Limits on short-range order in an alloy on the chain

The infinite chain has a site at every integer x, and R is the distance between two sites. A fraction θ of the sites hold solute atoms (n = 1), and the rest host atoms (n = 0). Each symmetry class of pairs has a mean P = ⟨nᵢnⱼ⟩ and a Warren–Cowley parameter α = (P − θ²)/(θ − θ²).

class | R² | example | pairs per site
1 | 1 | 0 to 1 | 1
3 | 9 | 0 to 3 | 1
4 | 16 | −3 to 1 | 1

Bound α₄ from both sides, over all arrangements with (θ, α₁, α₃) = (1/2, −0.25, −0.9), (1/2, 0.15, 0.7), (1/3, 0.75, 0.3), (1/2, −1, −1), (1/2, −0.4, 0.25), (2/5, 0.05, −0.15), (1/4, −0.3, −0.25) or (1/3, −0.4, −0.35).

An inequality that holds in every state of a small cluster can be averaged over all the cluster's symmetry images. That makes it a linear constraint on the moments (θ, P₁, P₃, P₄) in any configuration, periodic or not. Below, a, b, c, … are the values on a cluster's sites, in order, and brackets give the classes of their pairs. Coexisting domains of periodic structures attain any weighted mean of their moments.

For (1/2, −0.25, −0.9), P = (1 + α)/4.
Trivially P₁ ≥ 0, so α₁ ≥ −1. Let I be solute atoms only where x ≡ 0 mod 2 (2-site cell), with moments (1/2, 0, 0, 1/2). Pure I attains it.
On the pair a at 0, b at 1 [in class 1], L₁ = ⟨b(1−a)⟩ = θ − P₁ ≥ 0.
P₁ = θ − L₁ ≤ 1/2, so α₁ ≤ 1. Let II be the pure host, with moments (0, 0, 0, 0). Let III be the pure solute, with moments (1, 1, 1, 1). The mixture (1/2) II + (1/2) III attains it.

Now fix α₁ = −0.25, so that P₁ = 3/16.
Trivially P₃ ≥ 0, so α₃ ≥ −1. Let IV be solute atoms only where x ≡ 0, 1, 2 mod 6 (6-site cell), with moments (1/2, 1/3, 0, 1/6). The mixture (7/16) I + (9/16) IV attains it.
On the pair 0, 3 [in class 3], L₂ = ⟨a(1−b)⟩ = θ − P₃ ≥ 0.
P₃ = θ − L₂ ≤ 1/2, so α₃ ≤ 1. Let V be solute atoms only where x ≡ 0 mod 3 (3-site cell), with moments (1/3, 0, 1/3, 0). Let VI be host atoms only where x ≡ 0 mod 3 (3-site cell), with moments (2/3, 1/3, 2/3, 1/3). The mixture (1/16) II + (3/8) V + (9/16) VI attains it.

Now fix α₃ = −0.9, so that P₁ = 3/16 and P₃ = 1/40.
On the straight row a at −3, b at 0, c at 1 [bc in class 1; ab in 3; ac in 4], the integer N = a+b+c has ⟨N⟩ = 3θ and ⟨N²⟩ = 3θ + 2P₁ + 2P₃ + 2P₄, so (N−1)(N−2) ≥ 0 gives L₃ = 1 − 3θ + P₁ + P₃ + P₄ ≥ 0.
P₄ = 3θ + L₃ − 1 − P₁ − P₃ ≥ 23/80, so α₄ ≥ 3/20. Let VII be solute atoms only where x ≡ 0, 1, 2, 3 mod 8 (8-site cell), with moments (1/2, 3/8, 1/8, 0). The mixture (37/80) I + (27/80) IV + (1/5) VII attains it.
On the sites of L₃, (a+b−c)(a+b−c−1) ≥ 0 gives L₄ = θ − P₁ + P₃ − P₄ ≥ 0.
P₄ = θ − P₁ + P₃ − L₄ ≤ 27/80, so α₄ ≤ 7/20. The mixture (1/40) II + (37/80) I + (39/80) IV + (1/40) III attains it. These bounds on α₄ span 10% of a lone pair's range, −1 to 1. They rule out α₄ = 0.

For (1/2, 0.15, 0.7), P = (1 + α)/4, so P₁ = 23/80 and P₃ = 17/40.
On the sites of L₃, (a−b+c)(a−b+c−1) ≥ 0 gives L₅ = θ − P₁ − P₃ + P₄ ≥ 0.
P₄ = P₁ + P₃ + L₅ − θ ≥ 17/80, so α₄ ≥ −3/20. The mixture (1/40) II + (9/16) V + (1/5) VII + (17/80) III attains it.
On the sites of L₃, (b+c−a)(b+c−a−1) ≥ 0 gives L₆ = θ + P₁ − P₃ − P₄ ≥ 0.
P₄ = θ + P₁ − P₃ − L₆ ≤ 29/80, so α₄ ≤ 9/20. The mixture (3/20) II + (33/80) V + (3/20) I + (23/80) III attains it. These bounds on α₄ span 30% of a lone pair's range, −1 to 1.

For (1/3, 0.75, 0.3), P = (1 + 2α)/9, so P₁ = 5/18 and P₃ = 8/45.
P₄ = P₁ + P₃ + L₅ − θ ≥ 11/90, so α₄ ≥ 1/20. The mixture (61/135) II + (1/90) V + (56/135) VII + (11/90) III attains it.
P₄ = θ − P₁ + P₃ − L₄ ≤ 7/30, so α₄ ≤ 11/20. The mixture (23/45) II + (1/90) I + (3/10) IV + (8/45) III attains it. These bounds on α₄ span 33% of a lone pair's range, −1/2 to 1. They rule out α₄ = 0.

For (1/2, −1, −1), P = (1 + α)/4, so P₁ = 0 and P₃ = 0.
P₄ = 3θ + L₃ − 1 − P₁ − P₃ ≥ 1/2, so α₄ ≥ 1. Pure I attains it.
P₄ = θ − P₁ + P₃ − L₄ ≤ 1/2, so α₄ ≤ 1. Pure I attains it. That forces α₄ = 1.

For (1/2, −0.4, 0.25), P = (1 + α)/4, so P₁ = 3/20 and P₃ = 5/16.
P₄ = 3θ + L₃ − 1 − P₁ − P₃ ≥ 3/80, so α₄ ≥ −17/20. Let VIII be solute atoms only where x ≡ 0, 1, 3, 6 mod 8 (8-site cell), with moments (1/2, 1/8, 3/8, 0). The mixture (7/240) I + (5/6) VIII + (11/80) IV attains it.
P₄ = θ + P₁ − P₃ − L₆ ≤ 27/80, so α₄ ≤ 7/20. The mixture (9/20) V + (3/8) I + (3/80) VI + (11/80) III attains it. These bounds on α₄ span 60% of a lone pair's range, −1 to 1.

For (2/5, 0.05, −0.15), P = (4 + 6α)/25, so P₁ = 43/250 and P₃ = 31/250.
Trivially P₄ ≥ 0, so α₄ ≥ −2/3. Let IX be solute atoms only where x ≡ 0, 2 mod 7 (7-site cell), with moments (2/7, 0, 0, 0). Let X be solute atoms only where x ≡ 0, 2 mod 5 (5-site cell), with moments (2/5, 0, 1/5, 0). The mixture (14/45) IX + (58/375) V + (17/225) X + (172/375) VII attains it.
P₄ = θ − P₁ + P₃ − L₄ ≤ 44/125, so α₄ ≤ 4/5. The mixture (81/250) II + (51/125) I + (18/125) IV + (31/250) III attains it. These bounds on α₄ span 88% of a lone pair's range, −2/3 to 1.

For (1/4, −0.3, −0.25), P = (1 + 3α)/16, so P₁ = 1/160 and P₃ = 1/64.
Trivially P₄ ≥ 0, so α₄ ≥ −1/3. Let XI be solute atoms only where x ≡ 0, 1, 2 mod 7 (7-site cell), with moments (3/7, 2/7, 0, 0). The mixture (23/160) II + (63/80) IX + (3/64) V + (7/320) XI attains it.
P₄ = θ + P₁ − P₃ − L₆ ≤ 77/320, so α₄ ≤ 19/20. The mixture (159/320) II + (9/320) V + (15/32) I + (1/160) III attains it. These bounds on α₄ span 96% of a lone pair's range, −1/3 to 1.

For (1/3, −0.4, −0.35), P = (1 + 2α)/9, so P₁ = 1/45 and P₃ = 1/30.
On the straight row a at −2, b at −1, c at 0, d at 1, e at 2, f at 3, g at 4, add these lines, whose means follow the arrows:
  −2(a + d + g) − 5(c + e) − 6(b + f) → −28θ
  4(bc + ef) + 2(ab + fg) + cd + de → 14P₁
  6(be + cf) + 2(ad + dg) → 16P₃
  6bf + 3(ae + cg) → 12P₄
  2ce − (ac + eg) → 0, in a further class 2, with R² = 4
Over 2⁷ states the least sum is −8, so L₇ = 4 − 14θ + 7P₁ + 8P₃ + 6P₄ ≥ 0.
P₄ = (14θ + L₇ − 4 − 7P₁ − 8P₃)/6 ≥ 11/270, so α₄ ≥ −19/60. The mixture (91/135) IX + (1/6) X + (7/90) XI + (11/135) I attains it.
P₄ = θ + P₁ − P₃ − L₆ ≤ 29/90, so α₄ ≤ 19/20. The mixture (31/90) II + (1/30) V + (3/5) I + (1/45) III attains it. These bounds on α₄ span 84% of a lone pair's range, −1/2 to 1.

The searches whose results were kept took 0.06 s, with candidate clusters and inequalities already listed.